Delsarte–Yudin bounds for 42 particles on the sphere S¹³ with the Yukawa repulsion exp(−2r)/r

N = 42 classical particles lie on the unit sphere in ℝ¹⁴, and r is the chord between two. The energy E sums exp(−2r)/r over all 861 pairs, and E₀ is its minimum.

Bounds are rounded outwards (lower ones down, upper ones up). Gaps come from the printed bounds.

Write exp(−2r)/r as f(t), with t = x·y = 1 − r²/2. The zonal polynomials of S¹³ are P₁ = t, P₂ = (14t² − 1)/13, P₃ = (16t³ − 3t)/13, P₄ = (96t⁴ − 32t² + 1)/65, … By the addition theorem, each structure factor S_k = 1 + (1/21) Σ_pairs P_k(t) is a sum of squares. For h = Σ c_k P_k,
E = 882 c₀ − 21 h(1) + Σ_pairs (f − h) + 21 Σ_(k≥1) c_k S_k,
so E₀ ≥ 882 c₀ − 21 h(1) if h ≤ f and c₁, c₂, … ≥ 0.

Where should h touch f? The uniform moments are ⟨t^j⟩ = 0, 1/14, 0, 3/224, … If S₁ to S_m vanished, a particle's 41 partners would have Σ t^j = 42⟨t^j⟩ − 1 = −1, 2, −1, −7/16, … up to j = m. Rule m, the Gauss or Radau quadrature for these sums, puts w partners at each root t of a polynomial. As f's derivatives are nonnegative, its Hermite interpolant there is an h ≤ f. Each has c_k ≥ 0, and proves E₀ ≥ 21 Σ w f. The last column is the rule's own 1 + Σ w P_(m+1)(t), which no real configuration can make negative. All entries are calculated from the unrounded t and w.
m | polynomial | t (w) | f(t) | lower bound | S_(m+1)
1 | 41t + 1 | −0.024 (41) | 0.03990 | 34.35 | −2.1
2 | (t + 1)(40t − 1) | −1 (1.98), 1/40 (39.02) | 0.009158, 0.04386 | 36.32 | −1.2
3 | 27t² + 13t − 1 | −0.549 (6.11), 0.067 (34.89) | 0.01681, 0.04769 | 37.100 | 1.5
At m = 4, the rule has a root outside (−1, 1). Rule 3 has S₅ = 1.3, S₆ = 0.80, S₇ = 0.95, S₈ = 1.1, S₉ = 1.0, and nothing negative up to k = 16, so by duality those degrees add nothing.

For an explicit h of degree 3, round the nodes to −0.5, −0.5, 0.1, 0.1 (doubled where h is tangent). Calculated unrounded and shown to 6 decimals, f's divided differences are
order 0: 0.018072, 0.018072, 0.050937, 0.050937
order 1: 0.026891, 0.054775, 0.10423
order 2: 0.046472, 0.082425
order 3: 0.059921
h = 0.018072 + 0.026891(t + 0.5) + 0.046472(t + 0.5)² + 0.059921(t + 0.5)²(t − 0.1)
= 0.041637 + 0.082352t + 0.100401t² + 0.059921t³
= 0.048809 + 0.093587 P₁ + 0.09323 P₂ + 0.048686 P₃.
Here f − h = (t + 0.5)²(t − 0.1)² f⁽⁴⁾(ξ)/24 ≥ 0, h(1) = 0.284312 and E₀ ≥ 37.07.

The best of 1000 numerical descents has, numerically, 11 kinds of site, with t from −0.886 to 0.287. Its verified energy gives 37.100 ≤ E₀ ≤ 37.366. Random positions average 44.133, so the correlation energy (the amount that the upper bound saves) is 6.767. Relative to the correlation energy, the gap is 45% at degree 1, 15% at 2 and 3.9% at 3.

Of the remaining gap of 0.266, Σ (f − h) supplies 75.9% (all shares are uncertified, and from unrounded values). Here the trial's pairs are assigned to the relaxed optimum's nearest shell in t:
r | partners, relaxed | partners, trial | share of gap
1.366 | 34.9 | 36.76 | 68.2%
1.760 | 6.11 | 4.24 | 7.7%
The S_k supply 24.1%. Forbidding P_k at degree 3 adds the last column to the relative gap. A 0 means zero within the solvers' tolerance.
k | c_k | relaxed S_k | trial S_k | share of gap | loss
1 | 0.0916 | 0 | 7.0×10⁻⁷ | under 0.1% | 311%
2 | 0.0883 | 0 | 0.011 | 7.7% | 41%
3 | 0.0423 | 0 | 0.049 | 16.4% | 11%

No slack term can exceed the gap, so a ground state has every r ≥ 0.61 (by interval bounds on the last f − h; the trial's least is 1.194) and S₁ ≤ 0.266/(21c₁) ≤ 0.14, or |Σx| ≤ 2.5.